Delsarte–Yudin bounds for 12 particles on the sphere S⁴ with the double-Gaussian potential exp(−r²) − 0.25 exp(−0.25r²)

N = 12 classical particles lie on the unit sphere in ℝ⁵, and r is the chord between two. The energy E sums exp(−r²) − 0.25 exp(−0.25r²) over all 66 pairs, and E₀ is its minimum. Particles may coincide.

Bounds are rounded outwards (lower ones down, upper ones up). Gaps and the slack on the trial come from the printed bounds, and shares of the slack are rounded so that they add up.

Write exp(−r²) − 0.25 exp(−0.25r²) as f(t), with t = x·y = 1 − r²/2. The zonal polynomials of S⁴ are P₁ = t, P₂ = (5t² − 1)/4, P₃ = (7t³ − 3t)/4, P₄ = (21t⁴ − 14t² + 1)/8, P₅ = (33t⁵ − 30t³ + 5t)/8, … By the addition theorem, each structure factor S_k = 1 + (1/6) Σ_pairs P_k(t) is a sum of squares. For h = Σ c_k P_k,
E = 72 c₀ − 6 h(1) + Σ_pairs (f − h) + 6 Σ_(k≥1) c_k S_k,
so E₀ ≥ 72 c₀ − 6 h(1) if h ≤ f and c₁, c₂, … ≥ 0. Numerically f = 0.0423 + 0.280 P₁ + 0.254 P₂ + 0.122 P₃ + 0.0399 P₄ + 0.00998 P₅ + 0.00202 P₆ + 0.000342 P₇ + (4.97×10⁻⁵) P₈ + … No coefficient with 1 ≤ k ≤ 20 is below −10⁻⁵.

Linear programs find h, and interval arithmetic proves h ≤ f. The dual optimum (uncertified) gives a particle w partners at each contact point t, and its first negative S_k shows the least degree worth trying next.
degree | t (w) with w ≥ 0.01 | f(t) | lower bound | next S_k ≤ −0.002 (k ≤ 20) | seconds
1 | −0.091 (11) | −0.032 | −2.12 | S₂ = −1.6 | 0.04
2 | −1 (1.4), 0.04 (9.6) | −0.074, −0.008 | −1.079 | S₃ = −0.67 | 0.06
3 | −0.755 (2.3), 0.088 (8.7) | −0.074, 0.003 | −0.8829 | – | 0.04

The best of 300 descents has, numerically, 2 kinds of site (10 + 2). Its pairs lie at t = −1 (×1), −0.809 (×10), 0 (×45), 0.309 (×10), where f = −0.07365, −0.07435, −0.01630, 0.07412 (at the unrounded t). Its S_k start 0, 0.021, 0, 2.2, 1.1, 0.46, 1.0, 1.3. Its verified energy gives −0.8829 ≤ E₀ ≤ −0.8093. Random positions average 2.795, so the correlation energy (the amount that the upper bound saves) is 3.604. Relative to the correlation energy, the gap is 36% at degree 1, 7.5% at 2 and 2.0% at 3.

A short certificate is exactly
h = 0.0307 + 0.241 P₁ + 0.189 P₂ + 0.055 P₃,
with h ≤ f proved on 11 subintervals. It has h(1) = 0.5157 against f(1) = 0.75, so E₀ ≥ −0.8838. Its slack on the trial is 0.0745. From unrounded values, S₂ supplies 31.7% of that. The table shares out the rest, assigning the trial's pairs to the nearest local minimum of f − h.
t | P₁, P₂, P₃ | f | h | pairs | share of slack
−0.759 | −0.759, 0.47, −0.196 | −0.0741 | −0.0741 | 11 | 5.4%
0.088 | 0.088, −0.24, −0.065 | 0.0029 | 0.0029 | 55 | 62.9%

The same h gives E₀ ≥ 0.01535N² − 0.25785N for every N.
N | lower | upper
10 | −1.0435 | −1.0201
11 | −0.9790 | −0.9066
12 | −0.8838 | −0.8093
13 | −0.7579 | −0.6822
14 | −0.602 | −0.491